A moment hierarchy for spins 1/2 on a cube with a site inserted in each edge

All 20 sites have spin s = 1/2. H = Σ J Sᵢ·Sⱼ over 24 bonds:
J = 1 on 1–9, 1–10, 1–11, 2–9, 2–12, 2–13, 3–12, 3–14, 3–15, 4–10, 4–14, 4–16, 5–16, 5–17, 5–18, 6–11, 6–17, 6–19, 7–13, 7–19, 7–20, 8–15, 8–18, 8–20
It has 1,048,576 states and 48 site symmetries. Enclose its ground-state energy E₀.

Bounds are rounded outwards (lower ones down, upper ones up). Gaps and percentages come from the printed bounds.

Luttinger–Tisza. As a matrix, J + diag(μ) ⪰ 0 for μ = 3 on {1…8} and 2 on {9…20}. Then H + ½Σ μSᵢ² is a sum of squares, and E₀ ≥ −½Σ μ s(s+1) = −½(8×3×0.75 + 12×2×0.75) ≥ −18.0000. With s² instead, unentangled states have ⟨H⟩ ≥ −6.0000.

Or split H into solvable pieces and their symmetry images, and add up the minima. S(A) sums the spins on the sites A:
  S₁·S(9,10,11) ≥ −(1/2)×(3/2 + 1) = −1.25 [8 images]
So E₀ ≥ −8×1.25 = −10. Luttinger–Tisza's optimum would make S₁·S(9,10,11) ≈ −2.2, below its minimum.

Matrix-product states of spin 2 keeping 10, 30, 100 and 300 multiplets (3 s) certify E₀ ≤ −9.2378, −9.3268, −9.3311 and −9.3311. From below, minimize ⟨H⟩ over moments that obey ⟨O†O⟩ ≥ 0 for O in a growing span of operators, and two commutator conditions that any ground state meets. Quadratics are Sᵢ·Sⱼ, Sᵢ×Sⱼ and the symmetric traceless tensors SᵢᵃSⱼᵇ. Gaps are relative to the best trial energy, −9.3311:
  the identity and the 20 spins, which is Luttinger–Tisza with the best μ (10 moments, <0.1 s): E₀ ≥ −18.0000, gap 93%
  + quadratics on the 24 bonds (37 moments, <0.1 s): E₀ ≥ −9.9682, gap 6.8%
  + quadratics on 60 pairs within distance 2 (130 moments, 0.1 s): E₀ ≥ −9.7365, gap 4.3%
  + quadratics on all 190 pairs (375 moments, 0.8 s): E₀ ≥ −9.4888, gap 1.7%
  + ⟨[H, Sᵢ·Sⱼ×Sₖ]⟩ = 0 (375 moments, 0.6 s): E₀ ≥ −9.4723, gap 1.5%
  + ⟨[O†, [H, O]]⟩ ≥ 0 (375 moments, 2 s): E₀ ≥ −9.4078, gap 0.82%
  + Sᵢ(Sⱼ·Sₖ) and Sᵢ·Sⱼ×Sₖ on connected sites (555 moments, 2 s): E₀ ≥ −9.3642, gap 0.35%
So −0.46821 ≤ E₀/20 ≤ −0.46655. Entanglement gains at least −6 + 9.3311 = 3.3311, and the enclosure's width, 0.0331, is 0.99% of that.

The quadratics gain 8.5112 in reaching −9.4888. That bound falls to −9.6177 (2% of the gain lost) without Sᵢ·Sⱼ, falls to −9.5665 (under 1% of the gain lost) without Sᵢ×Sⱼ and falls to −9.5068 (under 1% of the gain lost) without the tensors.

Uncertified mean ⟨Sᵢ·Sⱼ⟩ in the last relaxation (trial state in brackets), for 184 of the 190 pairs:
  distance 1: −0.390 (−0.389) on 24 pairs like 1–9
  distance 2: 0.164 (0.161) on 12 pairs like 1–2, 0.204 (0.202) on 24 pairs like 9–10
  distance 3: −0.152 (−0.150) on 48 pairs like 1–12
  distance 4: 0.118 (0.115) on 12 pairs like 1–3, 0.162 (0.160) on 12 pairs like 9–14, 0.151 (0.151) on 24 pairs like 9–15
  distance 5: −0.122 (−0.123) on 24 pairs like 1–15
  distance 6: 0.102 (0.101) on 4 pairs like 1–8
The pieces' gap of 7.2% arises as the trial state's unrounded correlations give S₁·S(9,10,11) ≈ −1.17 against −1.25.

With ⟨H⟩ at most the trial energy, quadratics and commutators certify that in any ground state ⟨Sᵢ·Sⱼ⟩, averaged over the 12 pairs like 1–2, is in [0.136, 0.178], out of [−0.75, 0.25]. Likewise 4.1 ≤ S(S+1) ≤ 7, so the total spin is 2. As no loop is frustrated, Lieb–Mattis agrees.